Raising a lower bound with many small moment matrices: 3 electrons in 4 orbitals of the radical [B]=C=C

The radical C₂H₂B (SMILES [B]=C=C, with its heavy atoms numbered from the left). It lies in the yz plane. Bond lengths in Å: B–C2 1.36. We keep 3 electrons in 4 localized ROHF/cc-pVDZ orbitals of the doublet, and freeze the other 16. Filled in the mean field: 1 = sp(B). Half filled: 2 = πy(B–C2). Empty: 3 = px(B), 4 = πy*(B–C2).

Let a_p and b_p remove an up and a down electron from orbital p, and E_pq = a_p†a_q + b_p†b_q. Then H = Σ h_pq E_pq + ½ Σ (pq|rs) (E_pq E_rs − δ_qr E_ps) is defined by these rounded integrals, with h_pq = h_qp and (pq|rs) = (qp|rs) = (rs|pq). Any others are set to zero. That can drop small repulsion integrals, apart from their mean field, which we add to h. With that and the rounding, this H is only a model of the active space. Energies are in millihartree.
h11 = −1102, h22 = −987, h33 = −926, h44 = −819, h24 = −121
(11|11) = 497, (11|22) = 286, (11|33) = 435, (11|44) = 409, (22|22) = 472, (22|33) = 334, (22|44) = 392, (33|33) = 474, (33|44) = 411, (44|44) = 449
(12|12) = 11, (13|13) = 74, (14|14) = 65, (23|23) = 7, (24|24) = 87, (34|34) = 20
(11|24) = 73, (22|24) = −68, (33|24) = 50, (44|24) = 26
(12|14) = 25, (23|34) = 9

E₀ is the lowest energy of this finite-basis H for 3 electrons with total spin 1/2. ⟨H⟩ is linear in the moments γ_pq = ⟨E_pq⟩ and Γ(pq|rs) = ⟨E_pq E_rs⟩ − δ_qr γ_ps, the spin-free one- and two-electron reduced density matrices (RDMs). As H is real, we can take the state to be real, with γ_pq = γ_qp and Γ(pq|rs) = Γ(rs|pq) = Γ(qp|sr). Minimizing ⟨H⟩ over all values of the moments that meet a chosen set of necessary conditions is a semidefinite program, and gives a lower bound (the variational 2-RDM method, or bootstrap).

Our operators are the excitations E_pq, the triplet excitations M_pq = √6 b_p†a_q, the singlet pairs S_pq = b_q a_p + b_p a_q, the triplet pairs T_pq = √6 a_q a_p, the hole pairs S† and T†, and c_p = √2 a_p and c†. The square roots only clear fractions. Averaging a state over all directions of its spin leaves γ and Γ unchanged, so we always do so, for trial states too. Then γ and Γ determine the averages of our operators' products, through ⟨a_p†a_q⟩ = γ_pq/2, ⟨a_p†b_r†b_s a_q⟩ = [2Γ(pq|rs) + Γ(ps|rq)]/6 and ⟨a_p†a_r†a_s a_q⟩ = [Γ(pq|rs) − Γ(ps|rq)]/6, and the same with a and b exchanged.

The N-representability conditions that we impose are:
- Sum rules, two for the number of electrons and one for the total spin: Σ γ_pp = 3, Σ_r Γ(pq|rr) = 2γ_pq and Σ Γ(pq|qp) = 0.
- The square O†O has ⟨O†O⟩ ≥ 0 for every real combination O of the operators in a chosen basis, so that their moment matrix ⟨A†B⟩ is positive semidefinite. It has a block for each type of operator, and the constant 1 counts as type E. Complete blocks give the P (S, T), Q (S†, T†) and G (E, M) conditions.

For a cubic operator O, the three-body terms cancel in the anticommutator {O†, O} = O†O + OO†, which we take as its square. So ⟨{O†, O}⟩ ≥ 0 is one more condition on the same moments (Erdahl). Cubic operators in the basis get blocks of their own, with entries ⟨{A†, B}⟩. The blocks Ec and Ma hold the products E_pq c_r (spin 1/2) and M_pq a_r (spin 3/2), and if complete they give the T2 condition. Sc and Ta hold S_pq c_r (spin 1/2) and T_pq a_r (spin 3/2), and give T1. Not all are independent, as S_pq c_r + S_qr c_p + S_rp c_q = 0.

This H is small enough to diagonalize, so we do that first. To make a trial state, we take the main kets of the exact lowest state, and optimize and round their amplitudes. This trial state, which we don't normalize, gives an upper bound. In its kets, pq creates the singlet pair a_p†b_q† + a_q†b_p†, pp creates a_p†b_p†, and a lone p creates a_p†.
ψ = 100|11 2⟩ − 16|33 2⟩ − 11|44 2⟩ + 8|22 4⟩
Its energy is U ≈ −2153.842, and its correlation energy, counted from its first ket, is 21. The orbitals hold 1.92, 1.01, 0.05 and 0.03 electrons, each rounded separately. By the gap we mean U minus the lower bound, and by a gain or loss a rise or fall of the lower bound. We also use E₀ to judge our progress and decide when to stop.

We start with every linear and quadratic operator in the basis. The bound is then −2162.03.

Small matrices are cheaper than large ones, so instead of enlarging that basis we now choose small sets of operators of one type, and require each set's own moment matrix to be positive semidefinite. Sets may overlap. A step can start a new set, extend one, or merge two, and its cost is the number of new entries below the diagonal. At each step we look for moves that would rule out the current minimizer, and shortlist them by cheap estimates that use ψ. We try each candidate by solving again, and keep the one that gains most for its cost. Those that we show or work through are picked afterwards: the best of each sort of move, and a random sample of the others. Choices are made before rounding, and ties or very near ties are broken arbitrarily. Gains, losses and computed bounds follow from the rounded gaps, so a very small gain or loss shows as zero. Moments, matrix entries, weights and other diagnostics are each rounded from unrounded values, so they can disagree in the last digits, or show as zero when small. Numbers are computed in floating point unless they are called proved. Proved bounds are rounded outwards, and the windows between them come from the printed numbers, as do percentages. By the minimizer we mean the optimal moments, taken near their analytic centre if they aren't unique.

Steps 1 to 6, showing only what we keep:
step | gap | choice | cost | gain
1 | 8.19 | start {S12c3, S14c3} | 1 | 1.38
2 | 6.81 | start {S11c2, S22c4} | 1 | 0.80
3 | 6.01 | start {E32c3, E33c2} | 1 | 0.48
4 | 5.53 | start {S11c4, S33c4} | 1 | 0.52
5 | 5.01 | add S44c2 to {S11c4, S33c4} | 2 | 0.69
6 | 4.32 | start {E21c4, E24c1, E41c4, E44c1} | 6 | 0.78

Step 7. The gap is 3.54. We try 18 candidates, and show 7.
The minimizer has γ24 = 0.14 (0.01 in ψ; coefficient −242 in ⟨H⟩, counting every term with this moment) and Γ(12|41) = −0.12 (0.00 in ψ; coefficient 50 in ⟨H⟩). For A = M41a4, B = M21a4, C = M12a4 and D = M41a2,
⟨{A†, A}⟩ = 3γ44 − Γ(11|44) − 2Γ(14|41) − 3Γ(44|44) = 0.121
⟨{A†, B}⟩ = 3γ24 − 2Γ(11|24) − Γ(12|41) − 3Γ(24|44) = 0.316, ⟨{B†, B}⟩ = 3γ22 − 2Γ(11|22) + Γ(11|44) − Γ(12|21) − Γ(14|41) − 2Γ(22|44) − Γ(24|42) = 0.68
⟨{A†, C}⟩ = −3Γ(12|14) = 0.19, ⟨{B†, C}⟩ = −3Γ(12|12) = −0.01, ⟨{C†, C}⟩ = 3γ11 − 2Γ(11|22) − 2Γ(11|44) − Γ(12|21) − Γ(14|41) + Γ(22|44) − Γ(24|42) = 2.12
⟨{A†, D}⟩ = Γ(11|24) − Γ(12|41) − 3Γ(24|44) = 0.27, ⟨{B†, D}⟩ = −3Γ(24|24) = 0.17, ⟨{C†, D}⟩ = 3Γ(14|14) = −0.65, ⟨{D†, D}⟩ = 3γ44 + Γ(11|22) − 2Γ(11|44) − Γ(12|21) − Γ(14|41) − 2Γ(22|44) − Γ(24|42) = 2.76
So O = A − 0.4B − 0.1C − 0.1D has ⟨{O†, O}⟩ = −0.066, against 0.038 in ψ.
candidate | a violated O | ⟨{O†, O}⟩ | in ψ | cost | gain
add E14c2 to {E21c4, E24c1, E41c4, E44c1} | E41c4 + 0.6 E44c1 − 0.2 E21c4 − 0.2 E24c1 − 0.07 E14c2 | −0.0064 | 0.0044 | 4 | 0.27
add E14c4 to {E21c4, E24c1, E41c4, E44c1} | E41c4 + 0.7 E44c1 − 0.26 E21c4 − 0.25 E24c1 − 0.05 E14c4 | −0.0017 | 0.014 | 4 | 0.07
add S33c2 to {S11c4, S33c4, S44c2} | S11c4 + 0.14 S33c4 − 0.08 S44c2 + 0.03 S33c2 | −0.0025 | 0.0082 | 3 | 0.07
start {M12a4, M21a4, M41a2, M41a4} | M41a4 − 0.4 M21a4 − 0.1 M12a4 − 0.1 M41a2 | −0.066 | 0.038 | 6 | 0.29
start {M21a4, M41a4} | M41a4 − 0.4 M21a4 | −0.023 | 0.033 | 1 | 0.05
start {S11c3, S22c3, S24c3} | S22c3 − 0.1 S11c3 − 0.1 S24c3 | −0.018 | 0.014 | 3 | 0.04
start {S22c3, S24c3} | S22c3 − 0.1 S24c3 | −0.013 | 0.019 | 1 | 0.04
We add E14c2 to {E21c4, E24c1, E41c4, E44c1}.

The dual solution is a certificate: it writes ⟨H⟩ as the bound plus nonnegative terms, such as weighted squares. A term's slack is its value in ψ, so the slacks add up to the gap and show where the bound, or ψ, falls short. In a tight certificate, an operator's square can therefore have a large weight only if the operator nearly annihilates ψ. A certificate's split into squares isn't unique, so squares that we quote in different places can come from different splits.

Step 8. The gap is 3.27. We try 18 candidates, and show 4.
Slack in each block or other part of the certificate, leaving out any that rounds to zero: M 1.26, S 1.31, S† 0.04, T 0.03, Ec 0.24, Sc 0.39.
Terms with most slack, taking at most one from each block: the square of M24 − 0.28 M44 − 0.12 M11 − 0.06 M33 + … with weight 23 has 1.2; the square of S44 + 0.33 S33 + 0.22 S11 + 0.16 S22 + … with weight 83 has 1.0.
candidate | a violated O | ⟨{O†, O}⟩ | in ψ | cost | gain
add S33c2 to {S11c2, S22c4} | S22c4 − 0.08 S11c2 − 0.02 S33c2 | −0.0015 | 0.00055 | 2 | 0.03
add S33c2 to {S11c4, S33c4, S44c2} | S11c4 + 0.14 S33c4 − 0.07 S44c2 + 0.03 S33c2 | −0.0025 | 0.0083 | 3 | 0.08
start {M11a3, M32a4, M42a3, M43a4} | M42a3 + 0.8 M32a4 + 0.4 M43a4 − 0.1 M11a3 | −0.026 | 0.027 | 6 | 0.25
start {M11a4, M42a4} | M42a4 − 0.1 M11a4 | −0.082 | 0.018 | 1 | 1.12
We start {M11a4, M42a4}.

Step 9. The gap is 2.149. We try 18 candidates, and show 6.
The minimizer has γ22 = 1.28 (1.01 in ψ). For A = S22c4, B = S11c4 and C = S11c2,
⟨{A†, A}⟩ = 8 − 8γ22 − 4γ44 + 4Γ(22|22) + 4Γ(22|44) = 0.0148
⟨{A†, B}⟩ = 4Γ(12|12) = 0.018, ⟨{B†, B}⟩ = 8 − 8γ11 − 4γ44 + 4Γ(11|11) + 4Γ(11|44) = 0.13
⟨{A†, C}⟩ = −4Γ(12|14) = 0.194, ⟨{B†, C}⟩ = −4γ24 + 4Γ(11|24) = 0.02, ⟨{C†, C}⟩ = 8 − 8γ11 − 4γ22 + 4Γ(11|11) + 4Γ(11|22) = 2.55
So O = A − 0.1B − 0.08C has ⟨{O†, O}⟩ = −0.0019, against 0.0026 in ψ.
candidate | a violated O | ⟨{O†, O}⟩ | in ψ | cost | gain
add E14c4 to {E14c2, E21c4, E24c1, E41c4, E44c1} | E41c4 + 0.7 E44c1 − 0.28 E24c1 − 0.24 E21c4 − 0.07 E14c2 − 0.04 E14c4 | −0.0014 | 0.0051 | 5 | 0.054
add M11a2 to {M11a4, M42a4} | M42a4 − 0.2 M11a4 + 0.1 M11a2 | −0.010 | 0.018 | 2 | 0.261
add M33a4 to {M11a4, M42a4} | M42a4 − 0.9 M33a4 − 0.15 M11a4 | −0.0044 | 0.018 | 2 | 0.012
add S11c4 to {S11c2, S22c4} | S22c4 − 0.1 S11c4 − 0.08 S11c2 | −0.0019 | 0.0026 | 2 | 0.018
add S33c2 to {S11c4, S33c4, S44c2} | S11c4 + 0.13 S33c4 − 0.08 S44c2 + 0.04 S33c2 | −0.0039 | 0.014 | 3 | 0.095
start {E31c3, E33c1} | E31c3 + 0.5 E33c1 | −0.0080 | 0 | 1 | 0.311
We start {E31c3, E33c1}.

Step 10. The gap is 1.838. We try 18 candidates, and show 7.
Terms with most slack: the square of S24 + 0.97 S44 + 0.46 S33 + 0.25 S11 + … with weight 50 has 0.44; the square of M42a4 − 0.15 M11a4 with weight 22 has 0.41; the square of E41c4 + 0.66 E44c1 − 0.26 E24c1 − 0.23 E21c4 + … with weight 35 has 0.20.
The minimizer has γ22 = 1.21 (1.01 in ψ). For A = S22c4, B = S11c2 and C = S33c2,
⟨{A†, A}⟩ = 8 − 8γ22 − 4γ44 + 4Γ(22|22) + 4Γ(22|44) = 0.0169
⟨{A†, B}⟩ = −4Γ(12|14) = 0.2227, ⟨{B†, B}⟩ = 8 − 8γ11 − 4γ22 + 4Γ(11|11) + 4Γ(11|22) = 2.93
⟨{A†, C}⟩ = −4Γ(23|43) = −0.019, ⟨{B†, C}⟩ = 4Γ(13|13) = −0.99, ⟨{C†, C}⟩ = 8 − 4γ22 − 8γ33 + 4Γ(22|33) + 4Γ(33|33) = 3.13
So O = A − 0.08B − 0.02C has ⟨{O†, O}⟩ = −0.0011, against 0.00055 in ψ.
candidate | a violated O | ⟨{O†, O}⟩ | in ψ | cost | gain
add E41c2 to {E14c2, E21c4, E24c1, E41c4, E44c1} | E41c4 + 0.6 E44c1 − 0.24 E24c1 − 0.2 E21c4 − 0.08 E14c2 − 0.05 E41c2 | −0.0030 | 0.0080 | 5 | 0.065
add E42c1 to {E14c2, E21c4, E24c1, E41c4, E44c1} | E41c4 + 0.64 E44c1 − 0.25 E24c1 − 0.22 E21c4 − 0.07 E14c2 + 0.02 E42c1 | −0.00084 | 0.0056 | 5 | 0.028
add M11a2 to {M11a4, M42a4} | M42a4 − 0.2 M11a4 + 0.1 M11a2 | −0.0058 | 0.018 | 2 | 0.122
add S33c2 to {S11c2, S22c4} | S22c4 − 0.08 S11c2 − 0.02 S33c2 | −0.0011 | 0.00055 | 2 | 0.024
add S33c4 to {S11c2, S22c4} | S22c4 − 0.08 S11c2 + 0.01 S33c4 | −0.00040 | 0.0017 | 2 | 0.009
start {E32c3, E33c2, E33c4, E34c3} | E32c3 + E34c3 + 0.5 E33c2 + 0.5 E33c4 | −0.015 | 0 | 6 | 0.045
start {S22c3, S44c3} | S22c3 + 0.03 S44c3 | −0.020 | 0.0069 | 1 | 0.134
We start {S22c3, S44c3}.

Step 11. The gap is 1.704. We try 20 candidates, and show 7.
The minimizer has Γ(11|11) = 1.49 (1.92 in ψ). For A = S11c4, B = S22c4, C = S33c4 and D = S44c2,
⟨{A†, A}⟩ = 8 − 8γ11 − 4γ44 + 4Γ(11|11) + 4Γ(11|44) = 0.1579
⟨{A†, B}⟩ = 4Γ(12|12) = −0.0162, ⟨{B†, B}⟩ = 8 − 8γ22 − 4γ44 + 4Γ(22|22) + 4Γ(22|44) = 0.020
⟨{A†, C}⟩ = 4Γ(13|13) = −1.022, ⟨{B†, C}⟩ = 4Γ(23|23) = −0.038, ⟨{C†, C}⟩ = 8 − 8γ33 − 4γ44 + 4Γ(33|33) + 4Γ(33|44) = 7.52
⟨{A†, D}⟩ = −4Γ(12|14) = 0.248, ⟨{B†, D}⟩ = 4γ24 − 4Γ(22|24) − 4Γ(24|44) = −0.13, ⟨{C†, D}⟩ = −4Γ(23|43) = −0.03, ⟨{D†, D}⟩ = 8 − 4γ22 − 8γ44 + 4Γ(22|44) + 4Γ(44|44) = 3.14
So O = A + 0.6B + 0.14C − 0.05D has ⟨{O†, O}⟩ = −0.0082, against 0.019 in ψ.
candidate | a violated O | ⟨{O†, O}⟩ | in ψ | cost | gain
merge {S11c2, S22c4} and {S11c4, S33c4, S44c2} | S11c4 + 0.6 S22c4 + 0.14 S33c4 − 0.05 S44c2 | −0.0082 | 0.019 | 6 | 0.043
add E12c4 to {E14c2, E21c4, E24c1, E41c4, E44c1} | E41c4 + 0.63 E44c1 − 0.25 E24c1 − 0.2 E21c4 − 0.05 E14c2 + 0.03 E12c4 | −0.00087 | 0.0036 | 5 | 0.034
add M11a2 to {M11a4, M42a4} | M42a4 − 0.2 M11a4 + 0.1 M11a2 | −0.0045 | 0.018 | 2 | 0.084
add M22a4 to {M11a4, M42a4} | M42a4 − 0.14 M11a4 + 0.04 M22a4 | −0.0033 | 0.021 | 2 | 0.025
add S22c4 to {S11c4, S33c4, S44c2} | S11c4 + 0.6 S22c4 + 0.14 S33c4 − 0.05 S44c2 | −0.0082 | 0.019 | 3 | 0.024
add S11c3 to {S22c3, S44c3} | S22c3 + 0.6 S11c3 + 0.1 S44c3 | −0.027 | 0.027 | 2 | 0.079
start {S22c3, S24c3} | S22c3 − 0.1 S24c3 | −0.014 | 0.019 | 1 | 0.020
We add M11a2 to {M11a4, M42a4}.

Step 12. The gap is 1.620. We try 18 candidates, and show 6.
The minimizer has γ22 = 1.11 (1.01 in ψ). For A = S22c4, B = S11c2 and C = S33c2,
⟨{A†, A}⟩ = 8 − 8γ22 − 4γ44 + 4Γ(22|22) + 4Γ(22|44) = 0.02233
⟨{A†, B}⟩ = −4Γ(12|14) = 0.2788, ⟨{B†, B}⟩ = 8 − 8γ11 − 4γ22 + 4Γ(11|11) + 4Γ(11|22) = 3.48
⟨{A†, C}⟩ = −4Γ(23|43) = −0.037, ⟨{B†, C}⟩ = 4Γ(13|13) = −1.11, ⟨{C†, C}⟩ = 8 − 4γ22 − 8γ33 + 4Γ(22|33) + 4Γ(33|33) = 3.56
So O = A − 0.09B − 0.02C has ⟨{O†, O}⟩ = −0.00076, against 0.00069 in ψ.
candidate | a violated O | ⟨{O†, O}⟩ | in ψ | cost | gain
add S33c2 to {S11c2, S22c4} | S22c4 − 0.09 S11c2 − 0.02 S33c2 | −0.00076 | 0.00069 | 2 | 0.015
add S11c3 to {S22c3, S44c3} | S22c3 + 0.5 S11c3 + 0.07 S44c3 | −0.019 | 0.014 | 2 | 0.066
add S34c2 to {S22c3, S44c3} | S22c3 + 0.04 S34c2 + 0.01 S44c3 | −0.0025 | 0.0038 | 2 | 0.018
start {M32a3, M33a4, M42a4} | M33a4 + 0.8 M32a3 − 0.6 M42a4 | −0.013 | 0.0066 | 3 | 0.016
start {S22c3, S23c4} | S22c3 + 0.05 S23c4 | −0.0025 | 0.0048 | 1 | 0.010
start {S22c3, S24c3} | S22c3 − 0.1 S24c3 | −0.011 | 0.019 | 1 | 0.023
We add S11c3 to {S22c3, S44c3}.

Step 13. The gap is 1.554. We try 19 candidates, and show 7.
Slack by part: S 0.65, T 0.11, Ec 0.14, Ma 0.43, Sc 0.22.
The minimizer has Γ(24|42) = −0.001 (−0.018 in ψ; coefficient 87 in ⟨H⟩) and Γ(44|44) = 0.032 (0.023 in ψ). For A = M42a4, B = M32a3, C = M11a4 and D = M11a2,
⟨{A†, A}⟩ = 3γ44 − Γ(22|44) − 2Γ(24|42) − 3Γ(44|44) = 0.00854
⟨{A†, B}⟩ = −Γ(33|44) − 2Γ(34|43) = 0.00131, ⟨{B†, B}⟩ = 3γ33 − Γ(22|33) − 2Γ(23|32) − 3Γ(33|33) = 0.0044
⟨{A†, C}⟩ = −Γ(11|24) − 2Γ(12|41) = 0.04898, ⟨{B†, C}⟩ = 0, ⟨{C†, C}⟩ = 3γ11 − 3Γ(11|11) − Γ(11|44) − 2Γ(14|41) = 0.346
⟨{A†, D}⟩ = Γ(11|44) + 2Γ(14|41) = −0.0151, ⟨{B†, D}⟩ = Γ(11|33) + 2Γ(13|31) = −0.0015, ⟨{C†, D}⟩ = −Γ(11|24) − 2Γ(12|41) = 0.049, ⟨{D†, D}⟩ = 3γ11 − 3Γ(11|11) − Γ(11|22) − 2Γ(12|21) = 0.310
So O = A − 0.3B − 0.15C + 0.07D has ⟨{O†, O}⟩ = −0.00032, against 0.018 in ψ.
candidate | a violated O | ⟨{O†, O}⟩ | in ψ | cost | gain
merge {S11c2, S22c4} and {S11c4, S33c4, S44c2} | S11c4 − S22c4 + 0.14 S33c4 + 0.1 S11c2 − 0.07 S44c2 | −0.014 | 0.0089 | 6 | 0.015
add M32a3 to {M11a2, M11a4, M42a4} | M42a4 − 0.3 M32a3 − 0.15 M11a4 + 0.07 M11a2 | −0.00032 | 0.018 | 3 | 0.006
add S22c4 to {S11c4, S33c4, S44c2} | S11c4 − 0.3 S22c4 + 0.15 S33c4 − 0.08 S44c2 | −0.0021 | 0.0040 | 3 | 0.000
add S24c3 to {S11c3, S22c3, S44c3} | S11c3 + 0.17 S24c3 + 0.12 S44c3 | −0.0073 | 0.0010 | 3 | 0.054
start {M11a4, M33a4, M42a4} | M42a4 − 0.8 M33a4 − 0.1 M11a4 | −0.0068 | 0.018 | 3 | 0.020
start {M32a3, M33a4, M42a4} | M33a4 + 0.8 M32a3 − 0.6 M42a4 | −0.012 | 0.0066 | 3 | 0.014
start {S11c3, S24c3, S44c3} | S11c3 + 0.17 S24c3 + 0.12 S44c3 | −0.0073 | 0.0010 | 3 | 0.013
We add S24c3 to {S11c3, S22c3, S44c3}.

Step 14. The gap is 1.500. We try 18 candidates, and show 6.
The minimizer has Γ(44|44) = 0.035 (0.023 in ψ) and Γ(23|34) = −0.007 (0.000 in ψ; coefficient 18 in ⟨H⟩). For A = M42a4, B = M33a4 and C = M11a4,
⟨{A†, A}⟩ = 3γ44 − Γ(22|44) − 2Γ(24|42) − 3Γ(44|44) = 0.0057
⟨{A†, B}⟩ = −2Γ(23|34) − Γ(24|33) = 0.0076, ⟨{B†, B}⟩ = 3γ33 − 3Γ(33|33) − Γ(33|44) − 2Γ(34|43) = 0.005
⟨{A†, C}⟩ = −Γ(11|24) − 2Γ(12|41) = 0.033, ⟨{B†, C}⟩ = −Γ(11|33) − 2Γ(13|31) = 0.002, ⟨{C†, C}⟩ = 3γ11 − 3Γ(11|11) − Γ(11|44) − 2Γ(14|41) = 0.22
So O = A − 0.7B − 0.1C has ⟨{O†, O}⟩ = −0.0066, against 0.018 in ψ.
candidate | a violated O | ⟨{O†, O}⟩ | in ψ | cost | gain
merge {S11c2, S22c4} and {S11c4, S33c4, S44c2} | S22c4 − 0.9 S11c4 − 0.14 S33c4 − 0.08 S11c2 + 0.06 S44c2 | −0.0073 | 0.0026 | 6 | 0.035
add E34c3 to {E32c3, E33c2} | E32c3 + 0.5 E33c2 + 0.2 E34c3 | −0.0012 | 0.0020 | 2 | 0.013
add E12c4 to {E14c2, E21c4, E24c1, E41c4, E44c1} | E41c4 + 0.55 E44c1 − 0.2 E21c4 − 0.2 E24c1 − 0.04 E14c2 + 0.03 E12c4 | −0.0014 | 0.0026 | 5 | 0.049
add E41c2 to {E14c2, E21c4, E24c1, E41c4, E44c1} | E41c4 + 0.58 E44c1 − 0.2 E24c1 − 0.18 E21c4 − 0.07 E14c2 − 0.015 E41c2 | −0.00035 | 0.0041 | 5 | 0.011
add M33a4 to {M11a2, M11a4, M42a4} | M42a4 − 0.7 M33a4 − 0.1 M11a4 | −0.0066 | 0.018 | 3 | 0.043
start {M11a3, M32a4, M42a3, M43a4} | M32a4 + M42a3 + 0.9 M43a4 − 0.1 M11a3 | −0.025 | 0.027 | 6 | 0.060
We add M33a4 to {M11a2, M11a4, M42a4}.

Step 15. The gap is 1.457. We try 18 candidates, and show 8.
The minimizer has γ24 = 0.040 (0.008 in ψ; coefficient −242 in ⟨H⟩) and Γ(44|44) = 0.034 (0.023 in ψ). For A = M41a4, B = M21a4 and C = M12a4,
⟨{A†, A}⟩ = 3γ44 − Γ(11|44) − 2Γ(14|41) − 3Γ(44|44) = 0.040
⟨{A†, B}⟩ = 3γ24 − 2Γ(11|24) − Γ(12|41) − 3Γ(24|44) = 0.092, ⟨{B†, B}⟩ = 3γ22 − 2Γ(11|22) + Γ(11|44) − Γ(12|21) − Γ(14|41) − 2Γ(22|44) − Γ(24|42) = 0.26
⟨{A†, C}⟩ = −3Γ(12|14) = 0.214, ⟨{B†, C}⟩ = −3Γ(12|12) = 0.00, ⟨{C†, C}⟩ = 3γ11 − 2Γ(11|22) − 2Γ(11|44) − Γ(12|21) − Γ(14|41) + Γ(22|44) − Γ(24|42) = 2.72
So O = A − 0.3B − 0.1C has ⟨{O†, O}⟩ = −0.0074, against 0.010 in ψ.
candidate | a violated O | ⟨{O†, O}⟩ | in ψ | cost | gain
merge {S11c2, S22c4} and {S11c4, S33c4, S44c2} | S22c4 − 0.9 S11c4 − 0.14 S33c4 − 0.08 S11c2 + 0.06 S44c2 | −0.0072 | 0.0026 | 6 | 0.031
add E12c4 to {E14c2, E21c4, E24c1, E41c4, E44c1} | E41c4 + 0.55 E44c1 − 0.2 E21c4 − 0.2 E24c1 − 0.04 E14c2 + 0.03 E12c4 | −0.0013 | 0.0026 | 5 | 0.048
add E21c2 to {E14c2, E21c4, E24c1, E41c4, E44c1} | (no short one found with round coefficients and a sizeable violation) | – | – | 5 | 0.001
add E41c2 to {E14c2, E21c4, E24c1, E41c4, E44c1} | E41c4 + 0.58 E44c1 − 0.2 E24c1 − 0.17 E21c4 − 0.07 E14c2 − 0.02 E41c2 | −0.00033 | 0.0041 | 5 | 0.010
add E42c1 to {E14c2, E21c4, E24c1, E41c4, E44c1} | E41c4 + 0.58 E44c1 − 0.2 E24c1 − 0.17 E21c4 − 0.06 E14c2 + 0.01 E42c1 | −0.00026 | 0.0038 | 5 | 0.010
start {M11a3, M32a4, M42a3, M43a4} | M32a4 + M42a3 + 0.8 M43a4 − 0.1 M11a3 | −0.014 | 0.026 | 6 | 0.029
start {M12a4, M21a4, M41a2, M41a4} | M41a4 − 0.3 M21a4 − 0.1 M12a4 − 0.03 M41a2 | −0.012 | 0.010 | 6 | 0.015
start {M12a4, M21a4, M41a4} | M41a4 − 0.3 M21a4 − 0.1 M12a4 | −0.0074 | 0.010 | 3 | 0.007
We add E12c4 to {E14c2, E21c4, E24c1, E41c4, E44c1}.

Step 16. The gap is 1.409. We try 18 candidates, and show 8.
The minimizer has γ24 = 0.05 (0.01 in ψ; coefficient −242 in ⟨H⟩) and Γ(44|44) = 0.034 (0.023 in ψ). For A = M41a4, B = M21a4, C = M12a4 and D = M41a2,
⟨{A†, A}⟩ = 3γ44 − Γ(11|44) − 2Γ(14|41) − 3Γ(44|44) = 0.0491
⟨{A†, B}⟩ = 3γ24 − 2Γ(11|24) − Γ(12|41) − 3Γ(24|44) = 0.1069, ⟨{B†, B}⟩ = 3γ22 − 2Γ(11|22) + Γ(11|44) − Γ(12|21) − Γ(14|41) − 2Γ(22|44) − Γ(24|42) = 0.285
⟨{A†, C}⟩ = −3Γ(12|14) = 0.205, ⟨{B†, C}⟩ = −3Γ(12|12) = −0.005, ⟨{C†, C}⟩ = 3γ11 − 2Γ(11|22) − 2Γ(11|44) − Γ(12|21) − Γ(14|41) + Γ(22|44) − Γ(24|42) = 2.68
⟨{A†, D}⟩ = Γ(11|24) − Γ(12|41) − 3Γ(24|44) = 0.071, ⟨{B†, D}⟩ = −3Γ(24|24) = 0.07, ⟨{C†, D}⟩ = 3Γ(14|14) = −0.69, ⟨{D†, D}⟩ = 3γ44 + Γ(11|22) − 2Γ(11|44) − Γ(12|21) − Γ(14|41) − 2Γ(22|44) − Γ(24|42) = 2.89
So O = A − 0.4B − 0.1C − 0.04D has ⟨{O†, O}⟩ = −0.010, against 0.018 in ψ.
candidate | a violated O | ⟨{O†, O}⟩ | in ψ | cost | gain
merge {S11c2, S22c4} and {S11c4, S33c4, S44c2} | S22c4 − 0.9 S11c4 − 0.14 S33c4 − 0.07 S11c2 + 0.06 S44c2 | −0.0081 | 0.0024 | 6 | 0.037
add E14c4 to {E12c4, E14c2, E21c4, E24c1, E41c4, E44c1} | (no short one found with round coefficients and a sizeable violation) | – | – | 6 | 0.014
add E41c2 to {E12c4, E14c2, E21c4, E24c1, E41c4, E44c1} | (no short one found with round coefficients and a sizeable violation) | – | – | 6 | 0.014
add S22c4 to {S11c4, S33c4, S44c2} | S11c4 − 0.3 S22c4 + 0.14 S33c4 − 0.08 S44c2 | −0.0017 | 0.0062 | 3 | 0.005
start {M11a3, M32a4, M42a3, M43a4} | M32a4 + M42a3 + 0.7 M43a4 − 0.1 M11a3 | −0.011 | 0.026 | 6 | 0.024
start {M12a4, M21a4, M41a2, M41a4} | M41a4 − 0.4 M21a4 − 0.1 M12a4 − 0.04 M41a2 | −0.010 | 0.018 | 6 | 0.011
start {M12a4, M21a4, M41a4} | M41a4 − 0.4 M21a4 − 0.08 M12a4 | −0.0068 | 0.015 | 3 | 0.004
start {S11c2, S11c4, S22c4, S33c4} | S22c4 − 0.4 S11c4 − 0.08 S11c2 − 0.05 S33c4 | −0.0030 | 0.0043 | 6 | 0.014
We merge {S11c2, S22c4} and {S11c4, S33c4, S44c2}.

Step 17. The gap is 1.372. We try 15 candidates, and show 8.
Terms with most slack: the square of S24 + 0.34 S44 − 0.3 S22 + 0.14 S33 + … with weight 119 has 0.45; the square of M42a4 − 0.23 M33a4 − 0.16 M11a4 + 0.05 M11a2 with weight 24 has 0.45.
candidate | a violated O | ⟨{O†, O}⟩ | in ψ | cost | gain
merge {E31c3, E33c1} and {E12c4, E14c2, E21c4, E24c1, E41c4, E44c1} | (no short one found with round coefficients and a sizeable violation) | – | – | 12 | 0.002
add E41c2 to {E12c4, E14c2, E21c4, E24c1, E41c4, E44c1} | (no short one found with round coefficients and a sizeable violation) | – | – | 6 | 0.007
add E42c1 to {E12c4, E14c2, E21c4, E24c1, E41c4, E44c1} | (no short one found with round coefficients and a sizeable violation) | – | – | 6 | 0.003
add M22a4 to {M11a2, M11a4, M33a4, M42a4} | M42a4 − 0.2 M33a4 − 0.16 M11a4 + 0.05 M11a2 + 0.01 M22a4 | −0.00039 | 0.018 | 4 | 0.007
add S33c2 to {S11c2, S11c4, S22c4, S33c4, S44c2} | S22c4 − 0.74 S11c4 − 0.11 S33c4 − 0.08 S11c2 + 0.05 S44c2 − 0.02 S33c2 | −0.0014 | 0.0016 | 5 | 0.013
start {E41c1, E42c2, E42c4, E44c2} | E42c4 + 0.7 E44c2 − 0.6 E42c2 + 0.07 E41c1 | −0.00043 | 0.0028 | 6 | 0.000
start {M12a4, M21a4, M41a2, M41a4} | M41a4 − 0.3 M21a4 − 0.1 M12a4 − 0.03 M41a2 | −0.011 | 0.010 | 6 | 0.012
start {M12a4, M21a4, M41a4} | M41a4 − 0.3 M21a4 − 0.1 M12a4 | −0.0084 | 0.010 | 3 | 0.007
We add S33c2 to {S11c2, S11c4, S22c4, S33c4, S44c2}.

Step 18. The gap is 1.359. We try 11 candidates, and show 6.
The minimizer has γ24 = 0.034 (0.008 in ψ; coefficient −242 in ⟨H⟩) and Γ(44|44) = 0.033 (0.023 in ψ). For A = M41a4, B = M21a4 and C = M12a4,
⟨{A†, A}⟩ = 3γ44 − Γ(11|44) − 2Γ(14|41) − 3Γ(44|44) = 0.034
⟨{A†, B}⟩ = 3γ24 − 2Γ(11|24) − Γ(12|41) − 3Γ(24|44) = 0.082, ⟨{B†, B}⟩ = 3γ22 − 2Γ(11|22) + Γ(11|44) − Γ(12|21) − Γ(14|41) − 2Γ(22|44) − Γ(24|42) = 0.24
⟨{A†, C}⟩ = −3Γ(12|14) = 0.214, ⟨{B†, C}⟩ = −3Γ(12|12) = 0.00, ⟨{C†, C}⟩ = 3γ11 − 2Γ(11|22) − 2Γ(11|44) − Γ(12|21) − Γ(14|41) + Γ(22|44) − Γ(24|42) = 2.74
So O = A − 0.3B − 0.1C has ⟨{O†, O}⟩ = −0.0090, against 0.010 in ψ.
candidate | a violated O | ⟨{O†, O}⟩ | in ψ | cost | gain
merge {E31c3, E33c1} and {E12c4, E14c2, E21c4, E24c1, E41c4, E44c1} | (no short one found with round coefficients and a sizeable violation) | – | – | 12 | 0.003
add E14c4 to {E12c4, E14c2, E21c4, E24c1, E41c4, E44c1} | (no short one found with round coefficients and a sizeable violation) | – | – | 6 | 0.016
add E41c2 to {E12c4, E14c2, E21c4, E24c1, E41c4, E44c1} | (no short one found with round coefficients and a sizeable violation) | – | – | 6 | 0.007
add E42c1 to {E12c4, E14c2, E21c4, E24c1, E41c4, E44c1} | (no short one found with round coefficients and a sizeable violation) | – | – | 6 | 0.003
start {M12a4, M21a4, M41a4} | M41a4 − 0.3 M21a4 − 0.1 M12a4 | −0.0090 | 0.010 | 3 | 0.008
start {M32a4, M42a3, M43a4} | M32a4 + M42a3 + 0.8 M43a4 | −0.0037 | 0.026 | 3 | 0.002
We start {M12a4, M21a4, M41a4}.

Step 19. The gap is 1.351. We try 9 candidates, and show 6.
The minimizer has Γ(24|44) = 0.001 (0.008 in ψ; coefficient 52 in ⟨H⟩) and Γ(24|42) = −0.005 (−0.018 in ψ; coefficient 87 in ⟨H⟩). For A = M32a4, B = M42a3, C = M43a4 and D = M11a3,
⟨{A†, A}⟩ = 3γ33 − 2Γ(22|33) + Γ(22|44) − Γ(23|32) − Γ(24|42) − 2Γ(33|44) − Γ(34|43) = 0.1309
⟨{A†, B}⟩ = −3Γ(34|34) = −0.11175, ⟨{B†, B}⟩ = 3γ44 + Γ(22|33) − 2Γ(22|44) − Γ(23|32) − Γ(24|42) − 2Γ(33|44) − Γ(34|43) = 0.1149
⟨{A†, C}⟩ = −3Γ(23|43) = −0.02540, ⟨{B†, C}⟩ = Γ(23|34) − Γ(24|33) + 3Γ(24|44) = −0.00481, ⟨{C†, C}⟩ = 3γ44 − Γ(33|44) − 2Γ(34|43) − 3Γ(44|44) = 0.0481
⟨{A†, D}⟩ = 0, ⟨{B†, D}⟩ = −Γ(11|24) − 2Γ(12|41) = 0.0413, ⟨{C†, D}⟩ = Γ(11|44) + 2Γ(14|41) = −0.0094, ⟨{D†, D}⟩ = 3γ11 − 3Γ(11|11) − Γ(11|33) − 2Γ(13|31) = 0.266
So O = A + B + 0.6C − 0.13D has ⟨{O†, O}⟩ = −0.0014, against 0.026 in ψ.
candidate | a violated O | ⟨{O†, O}⟩ | in ψ | cost | gain
add E14c4 to {E12c4, E14c2, E21c4, E24c1, E41c4, E44c1} | (no short one found with round coefficients and a sizeable violation) | – | – | 6 | 0.019
add E41c2 to {E12c4, E14c2, E21c4, E24c1, E41c4, E44c1} | (no short one found with round coefficients and a sizeable violation) | – | – | 6 | 0.013
add E42c1 to {E12c4, E14c2, E21c4, E24c1, E41c4, E44c1} | (no short one found with round coefficients and a sizeable violation) | – | – | 6 | 0.005
add M32a3 to {M11a2, M11a4, M33a4, M42a4} | M42a4 − 0.26 M33a4 − 0.16 M11a4 − 0.1 M32a3 + 0.06 M11a2 | −0.000032 | 0.018 | 4 | 0.001
add M41a2 to {M12a4, M21a4, M41a4} | M41a4 − 0.4 M21a4 − 0.09 M12a4 − 0.03 M41a2 | −0.0028 | 0.016 | 3 | 0.006
start {M11a3, M32a4, M42a3, M43a4} | M32a4 + M42a3 + 0.6 M43a4 − 0.13 M11a3 | −0.0014 | 0.026 | 6 | 0.002
We add E14c4 to {E12c4, E14c2, E21c4, E24c1, E41c4, E44c1}.

Step 20. The gap is 1.332. We try 11 candidates, and show 5.
candidate | a violated O | ⟨{O†, O}⟩ | in ψ | cost | gain
add M32a3 to {M11a2, M11a4, M33a4, M42a4} | M42a4 − 0.26 M33a4 − 0.16 M11a4 − 0.07 M32a3 + 0.06 M11a2 | −0.000031 | 0.018 | 4 | 0.000
add M21a2 to {M12a4, M21a4, M41a4} | M41a4 − 0.37 M21a4 − 0.078 M12a4 − 0.005 M21a2 | −0.000059 | 0.013 | 3 | 0.000
add M41a2 to {M12a4, M21a4, M41a4} | M41a4 − 0.4 M21a4 − 0.09 M12a4 − 0.03 M41a2 | −0.0026 | 0.016 | 3 | 0.006
start {E32c3, E33c2, E33c4, E34c3} | E32c3 + 0.5 E33c2 + 0.5 E34c3 + 0.26 E33c4 | −0.0010 | 0.00002 | 6 | 0.006
start {M11a3, M32a4, M42a3, M43a4} | M32a4 + M42a3 + 0.6 M43a4 − 0.13 M11a3 | −0.00079 | 0.026 | 6 | 0.000
We add M41a2 to {M12a4, M21a4, M41a4}.

Steps 21 to 23, showing only what we keep:
step | gap | choice | cost | gain
21 | 1.326 | add M22a4 to {M11a2, M11a4, M33a4, M42a4} | 4 | 0.008
22 | 1.318 | add E41c2 to {E12c4, E14c2, E14c4, E21c4, E24c1, E41c4, E44c1} | 7 | 0.014
23 | 1.304 | start {E32c3, E33c2, E33c4, E34c3} | 6 | 0.006

We stop here to keep the program small. We end with 9 sets and 74 entries, for which the bound is −2155.140 and the gap is 1.298:
set | loss if removed
E32c3, E33c2 | 0.000
E31c3, E33c1 | 0.102
E12c4, E14c2, E14c4, E21c4, E24c1, E41c2, E41c4, E44c1 | 0.172
E32c3, E33c2, E33c4, E34c3 | 0.006
M12a4, M21a4, M41a2, M41a4 | 0.020
M11a2, M11a4, M22a4, M33a4, M42a4 | 0.692
S12c3, S14c3 | 0.435
S11c3, S22c3, S24c3, S44c3 | 0.210
S11c2, S11c4, S22c4, S33c2, S33c4, S44c2 | 0.085
Merging all the sets of each type would take 193 entries and leave a gap of 1.297.

Completing every cubic block would leave a gap of 0.753.

The sum-of-squares certificate for the conditions that we chose, rounded to rational numbers and verified in exact arithmetic, proves E₀ ≥ −2155.141. These are some of its main squares:
weight | operator | slack
47 | E31c3 + 0.5 E33c1 | 0
35 | E41c4 + 0.66 E44c1 − 0.21 E24c1 − 0.19 E21c4 + … | 0.09
22 | S22c3 + 0.39 S11c3 + 0.06 S44c3 + 0.04 S24c3 | 0.07
13 | E32c3 + 0.5 E33c2 + 0.32 E34c3 + 0.16 E33c4 | 0
9.0 | S22c4 − 0.82 S11c4 − 0.12 S33c4 − 0.08 S11c2 + … | 0.03
8.1 | S11c3 + 0.16 S24c3 + 0.12 S44c3 | 0.01
Since S11c3 takes an electron from the nearly empty px(B), and its adjoint puts an electron into the nearly full sp(B), both nearly annihilate ψ, and its square averages to only 0.14 there.
To see why S22c4 and S11c2 go together, note that S22c4|22 4⟩ = S11c2|11 2⟩. These kets have amplitudes 8 and 100 in ψ, so they cancel in S22c4 − 0.08 S11c2. Its square averages to 0.00092 in ψ, against 0.025 for S22c4 alone.
Note that (S11c3)†|44 2⟩ = (S44c3)†|11 2⟩. These kets have amplitudes −11 and 100 in ψ, so they cancel in the adjoint of S11c3 + 0.11 S44c3. Its square averages to 0.049 in ψ, against 0.14 for S11c3 alone.

With the trial state, we have proved −2155.141 ≤ E₀ ≤ −2153.841, a window of 1.300, or 6.2% of ψ's correlation energy. Our earlier diagonalization gave E₀ ≈ −2153.919, so the lower bound is off by 1.222 and the upper by 0.078.